Building Bazley's bound for ¹A′, ³A′ and ³A″ in BeLiHe⁷⁺ (isosceles triangle with apex angle 120°, R = 0.8 bohr)

Two electrons move in the continuum around fixed nuclei: Be and He are each a distance R from Li, at an angle of 120°, where R = 0.8. In atomic units Ĥ = h₁ + h₂ + 1/r₁₂, with h = −∇²/2 − 4/r_Be − 3/r_Li − 2/r_He. Energies omit the nuclear repulsion, 6/0.8 + 12/0.8 + 8/1.3856 ≈ 28.274. The point group is Cs, with Be at (0.56, 0, 0), Li at (−0.21, −0.22, 0) and He at (−0.79, 0.33, 0). In each of the sectors ¹A′ (totally symmetric), ³A′ and ³A″ (transforming like z), the levels are E₀ ≤ E₁ ≤ …, with each multiplet counted once. Which configurations carry the lower bound on E₀?

Bounds are rounded outwards (lower ones down, upper ones up). Gaps and percentages come from the printed numbers.

The states of h below −1.97 are counted by the eigenvalues above 1 of its Birman–Schwinger kernel. Expanding that in 1950 Sturmians, with a bound on the rest, shows that eigenvalue number 30 is at most 0.973, so there are only 29: 19×a′ + 10×a″. Gaussian orbitals |i⟩ approximate those, and 8×a′ + 3×a″ more, marked °, allow for correlation. Bounds on their residuals prove h ≥ Σ eᵢ|i⟩⟨i| − 1.97(1 − P), where P projects on all 40. These are the main ones used below, with their radius about the centre of charge, their mean inverse distance from each kind of centre (which shows where they sit) and their e:

orbital | √⟨r²⟩ | ⟨1/r_Be⟩ | ⟨1/r_Li⟩ | ⟨1/r_He⟩ | e
1a′ | 0.600 | 3.35 | 1.86 | 0.88 | −13.776
2a′ | 0.667 | 2.03 | 2.65 | 1.34 | −10.672
3a′ | 0.942 | 1.00 | 1.52 | 1.89 | −7.348
1a″ | 0.956 | 1.20 | 1.24 | 0.87 | −6.486
4a′ | 1.1 | 1.15 | 1.20 | 1.20 | −5.879
5a′ | 1.3 | 1.18 | 0.87 | 0.79 | −5.124
6a′ | 1.2 | 1.06 | 1.07 | 0.91 | −4.653
2a″ | 1.3 | 0.93 | 0.90 | 0.88 | −4.374
4a″ | 2.0 | 0.66 | 0.69 | 0.55 | −3.355
12a′ | 2.3 | 0.62 | 0.55 | 0.57 | −2.752
10a″ | 3.4 | 0.41 | 0.43 | 0.36 | −2.034
20a′° | 1.6 | 1.14 | 1.57 | 1.28 | −1.609
22a′° | 1.5 | 1.34 | 1.13 | 1.76 | −1.098
26a′° | 1.6 | 2.47 | 1.41 | 1.04 | −0.484
13a″° | 1.7 | 1.25 | 1.43 | 0.78 | −0.347

Without repulsion a configuration has its bare energy, the sum of its e. A state with an electron outside P is only known to lie above −13.776 − 1.97 = −15.746, a ceiling on every bound from these orbitals. Bazley's projection restores part of the repulsion: by Cauchy–Schwarz, 1/r₁₂ is at least the operator that is (Q r₁₂ Q)⁻¹ on a set Q of configurations and 0 elsewhere, so that replacement lowers every level. A bound is set either by an eigenvalue of the matrix inside Q or by something left outside. Q starts from the lowest configuration. Each later step adds the lowest one outside if that holds the bound down, and otherwise the one that gains most at that step. The first few give a certificate: with their bare energies D on a diagonal and a rounded matrix M ≥ Q r₁₂ Q, completing squares in D + M⁻¹ − x leaves as many negative ones as there are eigenvalues below x. That is done with the exact M⁻¹ and shown rounded, without terms under 0.0005, and rounding M and x can leave it a little below the table's row for the same configurations. The conclusions use each table's last row, and not these short certificates.

¹A′ has 27·28/2 (a′⊗a′) + 13·14/2 (a″⊗a″) = 469 configurations. From above, 256 correlated Gaussians give −25.5499, which leaves 2.0021 to recover from bare (1a′)².

added to Q | its bare energy | bound set by | E₀ ≥ | recovered
(1a′)² | −13.776 − 13.776 = −27.552 | Q's matrix | −25.980 | 78.5%
(2a′)² | −10.672 − 10.672 = −21.344 | Q's matrix | −25.923 | 81.4%
1a′ 5a′ | −13.776 − 5.124 = −18.900 | Q's matrix | −25.897 | 82.7%
1a′ 2a′ | −13.776 − 10.672 = −24.448 | Q's matrix | −25.869 | 84.1%
1a′ 22a′° | −13.776 − 1.098 = −14.874 | Q's matrix | −25.861 | 84.5%
1a′ 12a′ | −13.776 − 2.752 = −16.528 | Q's matrix | −25.853 | 84.9%
1a′ 26a′° | −13.776 − 0.484 = −14.260 | Q's matrix | −25.844 | 85.3%
all 469 |  | Q's matrix | −25.695 | 92.8%

For the first three, with x = −25.9:

rows of M | rows of M⁻¹, to four decimals | diagonal of D + M⁻¹ − x
0.637  −0.153  −0.114 | 1.6729  0.3129  0.1560 | 0.0209
−0.153  0.832  −0.028 | 0.3129  1.2613  0.0555 | 5.8173
−0.114  −0.028  1.279 | 0.1560  0.0555  0.7970 | 7.7970

The quadratic form is about 7.797(v₃ + 0.020v₁ + 0.007v₂)² + 5.817(v₂ + 0.054v₁)² + 0.0011v₁². Outside Q nothing is below 1a′ 2a′ at −24.448, so E₀ ≥ −25.9, against the table's −25.897.

³A′ has 27·26/2 (a′⊗a′) + 13·12/2 (a″⊗a″) = 429 configurations. From above, 256 correlated Gaussians give −23.2825, which leaves 1.1655 to recover from bare 1a′ 2a′.

added to Q | its bare energy | bound set by | E₀ ≥ | recovered
1a′ 2a′ | −13.776 − 10.672 = −24.448 | Q's matrix | −23.438 | 86.7%
2a′ 4a′ | −10.672 − 5.879 = −16.551 | Q's matrix | −23.424 | 87.9%
1a′ 4a′ | −13.776 − 5.879 = −19.655 | Q's matrix | −23.415 | 88.6%
2a′ 6a′ | −10.672 − 4.653 = −15.325 | Q's matrix | −23.409 | 89.1%
1a′ 3a′ | −13.776 − 7.348 = −21.124 | Q's matrix | −23.404 | 89.6%
2a′ 3a′ | −10.672 − 7.348 = −18.020 | Q's matrix | −23.400 | 89.9%
2a′ 20a′° | −10.672 − 1.609 = −12.281 | Q's matrix | −23.396 | 90.3%
all 429 |  | Q's matrix | −23.337 | 95.3%

For the first three, with x = −23.416:

rows of M | rows of M⁻¹, to four decimals | diagonal of D + M⁻¹ − x
0.990  −0.136  −0.114 | 1.0360  0.1104  0.0931 | 0.0040
−0.136  1.231  0.054 | 0.1104  0.8257  −0.0266 | 7.6907
−0.114  0.054  1.204 | 0.0931  −0.0266  0.8406 | 4.6016

The quadratic form is about 7.691(v₂ + 0.014v₁ − 0.003v₃)² + 4.601(v₃ + 0.020v₁)² + 0.0005v₁². Outside Q nothing is below 1a′ 3a′ at −21.124, so E₀ ≥ −23.416, against the table's −23.415.

³A″ has 27·13 (a′⊗a″) = 351 configurations. From above, 256 correlated Gaussians give −19.1897, which leaves 1.0723 to recover from bare 1a′ 1a″.

added to Q | its bare energy | bound set by | E₀ ≥ | recovered
1a′ 1a″ | −13.776 − 6.486 = −20.262 | Q's matrix | −19.330 | 86.9%
1a′ 4a″ | −13.776 − 3.355 = −17.131 | Q's matrix | −19.310 | 88.8%
2a′ 2a″ | −10.672 − 4.374 = −15.046 | Q's matrix | −19.301 | 89.6%
1a″ 5a′ | −6.486 − 5.124 = −11.610 | Q's matrix | −19.293 | 90.4%
1a′ 13a″° | −13.776 − 0.347 = −14.123 | Q's matrix | −19.286 | 91.0%
1a′ 10a″ | −13.776 − 2.034 = −15.810 | Q's matrix | −19.276 | 92.0%
1a′ 2a″ | −13.776 − 4.374 = −18.150 | Q's matrix | −19.271 | 92.4%
all 351 |  | Q's matrix | −19.224 | 96.8%

For the first three, with x = −19.303:

rows of M | rows of M⁻¹, to four decimals | diagonal of D + M⁻¹ − x
1.073  −0.231  −0.131 | 0.9665  0.1128  0.0843 | 0.0075
−0.231  1.930  0.066 | 0.1128  0.5321  −0.0144 | 2.7041
−0.131  0.066  1.414 | 0.0843  −0.0144  0.7157 | 4.9727

The quadratic form is about 4.973(v₃ + 0.017v₁ − 0.003v₂)² + 2.704(v₂ + 0.042v₁)² + 0.0014v₁². Outside Q nothing is below 1a′ 2a″ at −18.150, so E₀ ≥ −19.303, against the table's −19.301.

Taking out of the full Q every configuration with an orbital of one symmetry lowers the bounds by:

orbitals | ¹A′ | ³A′ | ³A″
a′ | 1.857 (to bare (1a′)²) | 1.111 (to bare 1a′ 2a′) | 1.038 (to bare 1a′ 1a″)
a″ | 0.023 | 0.003 | 1.038 (to bare 1a′ 1a″)

The full bounds took 21 s. In the vector that attains each (uncertified), the slack comes from the projected repulsion and from replacing h by e. Those two parts reach from the unrounded bound up to that vector's own true energy, and so need not add up to the gap to the Gaussians' upper bound. That gap is also given relative to the ionization energy (the ion's ground energy, from a separate trial function, less this level's upper bound: −13.757 + 25.549 = 11.792 for ¹A′, −13.757 + 23.282 = 9.525 for ³A′, −13.757 + 19.189 = 5.432 for ³A″).

sector | leading weights | true − projected repulsion | ⟨h₁ + h₂⟩ − bare | gap
¹A′ | (1a′)² 0.978, 1a′ 2a′ 0.013, (2a′)² 0.0043 | 1.8719 − 1.7530 = 0.1189 | 0.0392 | 0.1451 (1.2%)
³A′ | 1a′ 2a′ 0.997, 1a′ 3a′ 0.00095, 1a′ 4a′ 0.00056 | 1.1078 − 1.0940 = 0.0138 | 0.0421 | 0.0545 (0.57%)
³A″ | 1a′ 1a″ 0.991, 1a′ 4a″ 0.0036, 1a′ 2a″ 0.0028 | 1.0227 − 1.0069 = 0.0158 | 0.0212 | 0.0343 (0.63%)